Enclosing the natural occupation numbers of acrylonitrile

Acrylonitrile, C₃H₃N, is the planar all-trans zigzag CH₂–CH(CN), numbered 1 to 2 in that order, with C3–N4 on C2. Its chain bonds lie in the yz plane at ±30° to +y, with the even atoms towards +z, and all its angles are 120° (180° at a triple bond), with the zigzag continued by the CN on C2. It has C1–C2 = 1.34, C2–C3 = 1.43, C3–N4 = 1.16 and C–H = 1.09 Å. Ĥ is the Coulomb Hamiltonian of 4 π electrons (24 more are frozen) in 4 orbitals: π₁² π₂² of Hartree–Fock (RHF) in cc-pVDZ, and the 2 virtual π combinations closest to the STO-3G space. Its rounded integrals define a finite-basis problem, not the continuum one. Energies are in mEh, with totals counted from E(RHF) = −169.780 Eh. The Fock levels are π₁ −516 (40% on C3), π₂ −393 (36% on C1), π₃ 186 (46% on C1) and π₄ 403 (42% on C3). Percentages are uncertified weights of orbitals on atoms and, below, of vectors in excitations i → a of the RHF determinant (only the largest are listed).

ψ is the lowest of 20 ¹A′ states (in Cs), and n₁ ≥ … ≥ n₄ are the eigenvalues of its spin-summed one-electron density matrix. Given sharp floors L under its energy and β under the next level, bound them from the energies E and occupations of trial states φ: the normalized Møller–Plesset wavefunctions through a given order. Bounds are rounded outwards. Widths are taken from the printed bounds; other table entries, intermediate steps and diagnostics use unrounded values.

As an exception, sums of occupations come from their rounded bounds. The margin (±) from Weyl's inequality is rounded up.

The second ¹A′ level (29% π₁ → π₃), rounded down, is β = 337. A verified Cholesky factorization of Ĥ − β plus a rank-one term proves that only ψ lies below it (this step needs the whole matrix, and is not timed below). A converged Temple bound gives L ≈ −52.0481. By Eckart, the angle between φ and ψ has sin²θ ≤ (E − L)/(β − L). Half of any orbital's occupation is a probability, sin²α, and no measurement separates two states by more than their angle, so α moves by at most θ. By min–max this holds for each n_k.

Order 2 lies 2.4254 above L, so θ ≤ arcsin √(2.4254/389.048) ≈ 0.07904. Its n₃ = 0.0528 has α = 0.1632, so ψ's lies between 2 sin²(0.1632 − θ) and 2 sin²(0.1632 + θ), in [0.014, 0.116]. Its n₂ = 1.9503 has α = 1.4124, so ψ's lies between 2 sin²(1.4124 − θ) and 2 sin²(1.4124 + θ), in [1.889, 1.988]. Weyl's inequality with the trace distance gives only n₃ = 0.0528 ± 0.158, which does not even prove it positive. The last column divides by the uncertified true n₃ = 0.0843.
φ | dimension | ms to find φ | E − L | θ ≤ | true θ (uncertified) | n₂ of φ | of ψ | n₃ of φ | of ψ | width/n₃
RHF | 1 | <0.1 | 52.0 | 0.375 | 0.26 | 2 | [1.732, 2] | 0 | [0, 0.268] | 3.2
order 1 | 15 | <0.1 | 10.8 | 0.168 | 0.12 | 1.9765 | [1.851, 2] | 0.0250 | [0, 0.153] | 1.8
order 2 | 20 | <0.1 | 2.43 | 0.0791 | 0.058 | 1.9503 | [1.889, 1.988] | 0.0528 | [0.014, 0.116] | 1.2
order 3 | 20 | 0.1 | 0.548 | 0.0376 | 0.027 | 1.9346 | [1.905, 1.959] | 0.0694 | [0.044, 0.100] | 0.66
order 4 | 20 | 0.1 | 0.121 | 0.0177 | 0.013 | 1.9265 | [1.912, 1.940] | 0.0778 | [0.064, 0.092] | 0.33
order 6 | 20 | 0.2 | 0.00589 | 0.00390 | 0.0029 | 1.9211 | [1.9180, 1.9241] | 0.0833 | [0.0802, 0.0865] | 0.075
order 8 | 20 | 0.2 | 0.000382 | 0.000992 | 0.00085 | 1.9201 | [1.9193, 1.9210] | 0.0842 | [0.0834, 0.0851] | 0.020

With order 8's θ ≤ 0.000992:
occupation | φ's natural orbital | in φ | α | in ψ
n₁ | 100% π₁ | 1.94997 | 1.41197 | [1.9493, 1.9506]
n₂ | 100% π₂ | 1.92015 | 1.36963 | [1.9193, 1.9210]
n₃ | 100% π₃ | 0.08423 | 0.20669 | [0.0834, 0.0851]
n₄ | 100% π₄ | 0.04565 | 0.15166 | [0.0450, 0.0463]

The weak occupations, from n₃ on, add up to [0.1284, 0.1314], while 4 less the others gives [0.1284, 0.1314]. Between 0.02 and 1.98, a common rule for choosing active orbitals, lie n₁ to n₄, and provably no others. Lowering L by 0.1 would widen n₃ to [0.071, 0.098], by 1 to [0.048, 0.130] and by 10 to [0.004, 0.256].

Varying C3–N4, with new orbitals, order 8 gives:
C3–N4 | E − L | β − L | θ ≤ | n₂ of φ | of ψ | n₃ of φ | of ψ
1.00 Å | 9.05×10⁻⁵ | 448 | 0.000450 | 1.9272 (π₂) | [1.92681, 1.92749] | 0.0746 (π₃) | [0.07424, 0.07493]
1.16 Å | 0.000382 | 389 | 0.000992 | 1.9201 (π₂) | [1.9193, 1.9210] | 0.0842 (π₃) | [0.0834, 0.0851]
1.30 Å | 0.00115 | 324 | 0.00189 | 1.8955 (π₂) | [1.8937, 1.8972] | 0.1097 (π₃) | [0.1080, 0.1115]
1.40 Å | 0.00223 | 288 | 0.00279 | 1.8664 (π₂) | [1.8636, 1.8692] | 0.1385 (π₃) | [0.1356, 0.1414]

So n₃ rises at each step from 1.00 Å to 1.40 Å.